Twelve spin-polarized electrons on Haldane's sphere at 2l = 18 with softened Coulomb repulsion

N = 12 spin-polarized electrons share the 19 orbitals of one Landau level on a sphere, a finite shell with l = 9. That is the value 2l = (3/2) N of the conjugate Laughlin ν = 2/3 state. With n_m the number of pairs of angular momentum 2l − m (m odd), and Haldane's pseudopotentials V_m as coefficients,
H = 0.408 n₁ + 0.2882 n₃ + 0.2386 n₅ + 0.2114 n₇ + 0.1945 n₉ + 0.1835 n₁₁ + 0.1762 n₁₃ + 0.1716 n₁₅ + 0.1692 n₁₇.
These are the rounded values for 1/√(r² + 1) (in units of e²/εℓ) in the n = 0 Landau level, with r the chord in magnetic lengths ℓ and radius √9. There is no neutralizing background. Bound the ground-state energy E.

Bounds are rounded outwards (lower ones down, upper ones up), and the certificate's constant down. Gaps come from the printed numbers.

The 9 numbers n_m ≥ 0 sum to 66. Spread evenly over the pair states they give 17.2193, the mean energy of all 50,388 states. The occupations 0111111000001111110 of the L_z orbitals give E ≤ 16.8244. An unrestricted determinant (0.2 s) gives E ≤ 16.7631. The best vector in 1,656 occupation states (0.2 s) gives E ≤ 16.6229. Gaps to the best upper bound are given as shares of the 0.5964 gained below that mean.

Minimizing ⟨H⟩ over mean n_m, under conditions that every state obeys, bounds E from below. The rank-k density multipole has the square G_k = 12 + 2 Σ R_k(m) n_m ≥ 0, where the 6j symbol in R_k(m) = 19(−1)^m{9 9 18−m; 9 9 k} makes it a polynomial in x = (18 − m)(19 − m)/180 − 1: R₁ = x, R₂ = (180 x² + x − 60)/119. The seven holes form h_m = n_m − (5/19) w_m ≥ 0 pairs in a channel of w_m states, so n₁ ≥ 175/19, n₃ ≥ 155/19, n₅ ≥ 135/19 and so on.
With G₁ alone, the minimum 15.0882 has n₅ = 41.76 and n₇ = 24.24, where R₁ ≈ 0.011, −0.267 and G₁ = 0. Dually, with rounded multipliers, every V_m ≥ 0.2375 + 0.0979 R₁, and Σ R_k n_m ≥ −6, so E ≥ 66·0.2375 − 6·0.0979 ≥ 15.0876.
With G₁ and G₂ alone, the minimum 16.0139 has n₃ ≈ 26.93, n₅ = 686/29 and n₁₇ = 262/17, where R₂ ≈ −0.333, −0.504, 0.967 and G₁ = G₂ = 0. Dually, again with rounded multipliers, every V_m ≥ 0.2584 + 0.1316 R₁ + 0.0423 R₂, so E ≥ 66·0.2584 − 6·0.1739 ≥ 16.0110.
With G₁, …, G₃ alone, the minimum 16.3984 has n₁ = 203/55, n₃ ≈ 32.30, n₉ = 7 and n₁₁ ≈ 23.01, where R₃ ≈ −0.177, −0.424, 0.445, 0.228 and G₁ = G₂ = G₃ = 0.
With G₁, …, G₄ alone, the minimum 16.4687 has n₁ ≈ 5.42, n₃ ≈ 27.99, n₉ ≈ 26.28, n₁₁ ≈ 0.877 and n₁₇ ≈ 5.44, where R₄ ≈ −0.422, −0.029, −0.280, −0.432, 0.889 and G₁ = G₂ = G₃ = G₄ = 0.
Each row gives the bound, and the multipole that its minimum violates most, both from unrounded n_m.
conditions | E ≥ | gap | worst multipole | time
G_k, k ≤ 1 | 15.0882 | 257% | G₂ = −49 | <1 ms
G_k, k ≤ 2 | 16.0139 | 102% | G₃ = −41 | <1 ms
G_k, k ≤ 3 | 16.3984 | 38% | G₄ = −17 | <1 ms
G_k, k ≤ 4 | 16.4687 | 26% | G₁₁ = −14 | 1 ms
G_k, k ≤ 5 | 16.4687 | 26% | G₁₁ = −14 | 1 ms
G_k, k ≤ 6 | 16.4687 | 26% | G₁₁ = −14 | 2 ms
G_k, k ≤ 8 | 16.4773 | 24% | G₉ = −11 | 2 ms
G_k, k ≤ 10 | 16.4887 | 23% | G₁₁ = −6.6 | 4 ms
G_k, k ≤ 12 | 16.5087 | 19% | G₁₇ = −1.5 | 4 ms
G_k, k ≤ 16 | 16.5087 | 19% | G₁₇ = −1.5 | 5 ms
G_k, k ≤ 18 | 16.5094 | 19% | all ≥ 0 | 5 ms
all G_k, holes | 16.5861 | 6.2% | all ≥ 0 | 7 ms
Onsager's choice, subtracting the potential's own multipole expansion, gives 16.3162 (gap 51%).

A rounded certificate for the full linear program subtracts
0.0691 G₁ + 0.0265 G₂ + 0.0058 G₃ + 0.0006 G₁₁ + 0.0008 G₁₂ + 0.0355 h₁ + 0.0005 h₉ + 0.0004 h₁₇
from H, leaving the constant −0.903811 and pair energies ≥ 0.264950. So E ≥ 66·0.264950 − 0.903811 ≥ 16.5828. The best trial state's excess of 0.0401 over that sits, by unrounded values, in G₃ (42%), G₂ (34%), G₁₂ (7%) and G₁₁ (5%), with the other 12% in smaller terms. The unrounded certificate, which isn't printed, proves the stronger 16.5861.

For cubic O, O†O + OO† has no three-body part, so it constrains the n_m too. Its positivity for O = a†a†a† (T1: 23 blocks up to 3×3, 50 ms) gives 16.5868 (gap 6.1%). Adding O = a†a†a (T2: 27 blocks up to 9×9, 0.1 s) gives 16.6140 (gap 1.5%). In all, 16.6140 ≤ E ≤ 16.6229, with the lower bound from the run with T2, whose own certificate isn't printed.

The mean n_m at each optimum, and the structure factor from all the unrounded n_m (uncertified):
m | x | spread evenly | linear program | + T1, T2 | best trial
1 | 0.70 | 13.51 | 9.21 | 9.21 | 9.23
3 | 0.33 | 11.96 | 12.55 | 14.69 | 15.08
5 | 0.01 | 10.42 | 17.23 | 12.07 | 11.37
7 | −0.27 | 8.88 | 6.72 | 8.78 | 8.60
9 | −0.50 | 7.33 | 5.00 | 6.81 | 7.19
11 | −0.69 | 5.79 | 4.96 | 5.60 | 5.97
13 | −0.83 | 4.25 | 5.69 | 4.47 | 4.51
15 | −0.93 | 2.70 | 3.85 | 3.02 | 2.86
17 | −0.99 | 1.16 | 0.79 | 1.35 | 1.20
G_k/12 for k = 1, …, 12, linear program: 0, 0, 0, 1.23, 1.07, 0.05, 0.55, 0.64, 0.79, 0.29, 0, 0.
+ T1, T2: 0.00, 0.03, 0.19, 0.86, 0.88, 0.69, 0.55, 0.43, 0.33, 0.27, 0.25, 0.27.
Best trial: 0.00, 0.04, 0.24, 0.73, 0.94, 0.75, 0.54, 0.39, 0.29, 0.25, 0.26, 0.30.

Adding ⟨H⟩ ≤ 16.623 and extremizing each quantity proves that every ground state has 9.21 ≤ ⟨n₁⟩ ≤ 9.42, 14.02 ≤ ⟨n₃⟩ ≤ 15.39, 7.71 ≤ ⟨G₅⟩ ≤ 14.21 and G₁ ≤ 0.133. As L(L + 1) = 90 G₁, its angular momentum is L ≤ 2, out of a possible 42.